SU(2) electrons at fillings 2/5, 4/5 and 5/3 of graphene's N = 1 Landau level, between two metal gates

Electrons with two degenerate flavours on the infinite plane are confined to graphene's N = 1 Landau level, with ν particles per flux quantum. Lengths are in magnetic lengths ℓ, and energies in e²/ℓ. Metal planes lie at distance 10 on both sides. The pair potential is v(r) = Σⱼ (−1)ʲ/√(r² + 400j²), summed over all integers j, with transform v̂(k) = 2π tanh(10k)/k. The level's form factor is F = 1 − (1/4)x, with x = k². We bound ε, the least interaction energy per particle less the uniform mean field, over all flavour states, in this projected model.

Bounds are rounded outwards: lower ones and their terms down, and upper ones (the trial states' energies) up. Gaps and percentages come from the printed numbers.

The guiding centres Rⱼ have a structure factor s = ⟨|Σⱼ exp(ik·Rⱼ)|²⟩/N ≥ 0, averaged over angles and without the mean density's peak. Write x = k² and [f] = ∫s f exp(−x/2) dx. A particle has on average aₘ = 2ν − 2(−1)ᵐ + [Lₘ] ≥ 0 partners of relative angular momentum m, with Laguerre's Lₘ(x). Swapping a pair's flavours gives −(−1)ᵐ, so the SU(2) generators' structure factor, also nonnegative, has moments [Lₘ]′ = 3 − (3/2)aₘ for even m and −3 + (1/2)aₘ for odd m. Pairs of holes can't be negative in number either, so aₘ ≥ 12 − 12/ν for odd m and 4 − 4/ν for even m. With U = (1 − (1/4)x)² v̂/(4π), ε = ε₀ + [U]/2, where ε₀ = −½∫U exp(−x/2) dx = −0.39640, rounded down. Since s ≥ 0, any W ≤ U has [W] ≤ [U], and any Y ≥ 0 has [Y] ≥ 0. A certificate is a W whose moment the constraints bound from below. Interval arithmetic proves each inequality for all x > 0.

ν = 2/5.
W = 0.17365L₀ + 0.0717L₁ + 0.0303L₂ + 0.0028L₃ = 0.27845 − 0.1407x + 0.0387x²/2 − 0.0028x³/6 ≤ U
Y = 0.0001L₀ ≥ 0

x | 0.5 | 1 | 2 | 3.1 | 4 | 7 | 12.9
U | 0.5414 | 0.2812 | 0.0884 | 0.0144 | 0 | 0.1063 | 0.6892
W | 0.2129 | 0.1566 | 0.0707 | 0.0143 | −0.0046 | 0.0816 | 0.6817
Y | 0.0001 | 0.0001 | 0.0001 | 0.0001 | 0.0001 | 0.0001 | 0.0001

So [W] − [Y]′ = 0.2586 − 0.5569ν + 0.1738a₀ + 0.0717a₁ + 0.0303a₂ + 0.0028a₃, and ε ≥ −0.3964 + 0.0179 = −0.3785.

ν = 4/5. No short certificate was found that gains much.

ν = 5/3.
W = 0.2215L₀ + 0.0955L₁ + 0.0405L₂ + 0.0058L₃ = 0.3633 − 0.1939x + 0.0579x²/2 − 0.0058x³/6 ≤ U

x | 0.5 | 1 | 2.5 | 4 | 7 | 9.5 | 15
U | 0.5414 | 0.2812 | 0.0445 | 0 | 0.1063 | 0.3067 | 0.9763
W | 0.2735 | 0.1974 | 0.0444 | −0.0110 | 0.0930 | 0.3052 | 0.7061

So [W] = 0.01584 + 0.2215(a₀ − 8/5) + 0.0955(a₁ − 24/5) + 0.0405(a₂ − 8/5) + 0.0058(a₃ − 24/5), and ε ≥ −0.39640 + 0.00792 = −0.38848.

Upper bounds come from Hartree–Fock states with full flavours and one partly filled. Uniform occupation f of a flavour gives its particles fε₀.

State | ν = 2/5 | ν = 4/5 | ν = 5/3
uniform occupation | −0.158 | −0.3171 | −0.3435
stripes | −0.297 (period 4.2) | −0.3546 (period 5) | −0.3732 (period 4.3)
triangular Wigner crystal | −0.320 | −0.3651 (of holes) | −0.3795 (of holes)
triangular crystal of 2-particle bubbles | −0.293 | −0.3417 (of holes) | −0.3705 (of holes)
triangular crystal of 3-particle bubbles | −0.258 | – | −0.3604 (of holes)

Optimized lower bounds follow, first from the pair constraints up to a given m, and last with one group of them left out.

Constraints | ν = 2/5 | ν = 4/5 | ν = 5/3 | Time
s ≥ 0 alone | −0.397 | −0.3964 | −0.3964 | –
m ≤ 1 | −0.392 | −0.3964 | −0.3940 | 0.04 s
m ≤ 3 | −0.379 | −0.3964 | −0.3885 | 0.07 s
m ≤ 5 | −0.379 | −0.3964 | −0.3885 | 0.07 s
m ≤ 7 | −0.378 | −0.3964 | −0.3885 | 0.09 s
m ≤ 11 | −0.377 | −0.3964 | −0.3884 | 0.2 s
m ≤ 15 | −0.377 | −0.3964 | −0.3884 | 0.3 s
m ≤ 19 | −0.377 | −0.3964 | −0.3884 | 0.3 s
m ≤ 19 without aₘ ≥ 0 | −0.397 | −0.3964 | −0.3884 | –
m ≤ 19 without the flavour channel | −0.378 | −0.3964 | −0.3884 | –
m ≤ 19 without hole pairs | – | – | −0.3964 | –

With gaps relative to the best trial energy:
At ν = 2/5, −0.377 ≤ ε ≤ −0.320 (18%); at maximal polarization, the pair constraints of the one partly filled flavour give ε ≥ −0.374.
At ν = 4/5, −0.3964 ≤ ε ≤ −0.3651 (8.6%); at maximal polarization, the pair constraints of the one partly filled flavour give ε ≥ −0.3694.
At ν = 5/3, −0.3884 ≤ ε ≤ −0.3795 (2.3%); at maximal polarization, the pair constraints of the one partly filled flavour give ε ≥ −0.3881.

The first amplitudes at the relaxations' optima are uncertified, and 0 means under 0.0005. They're left out for ν = 4/5.

m | 0 | 1 | 2 | 3 | 4 | 5 | 6 | 7
pseudopotential Vₘ | 0.638 | 0.423 | 0.308 | 0.226 | 0.185 | 0.158 | 0.139 | 0.124
ν = 2/5: aₘ with pair constraints | 0 | 0 | 0 | 0.83 | 3.48 | 1.86 | 0 | 0
in the best trial state | 0 | 0.58 | 0 | 2.01 | 0 | 2.11 | 0 | 1.28
ν = 5/3: aₘ with pair constraints | 1.60 | 4.80 | 1.60 | 4.80 | 1.70 | 5.87 | 1.62 | 4.80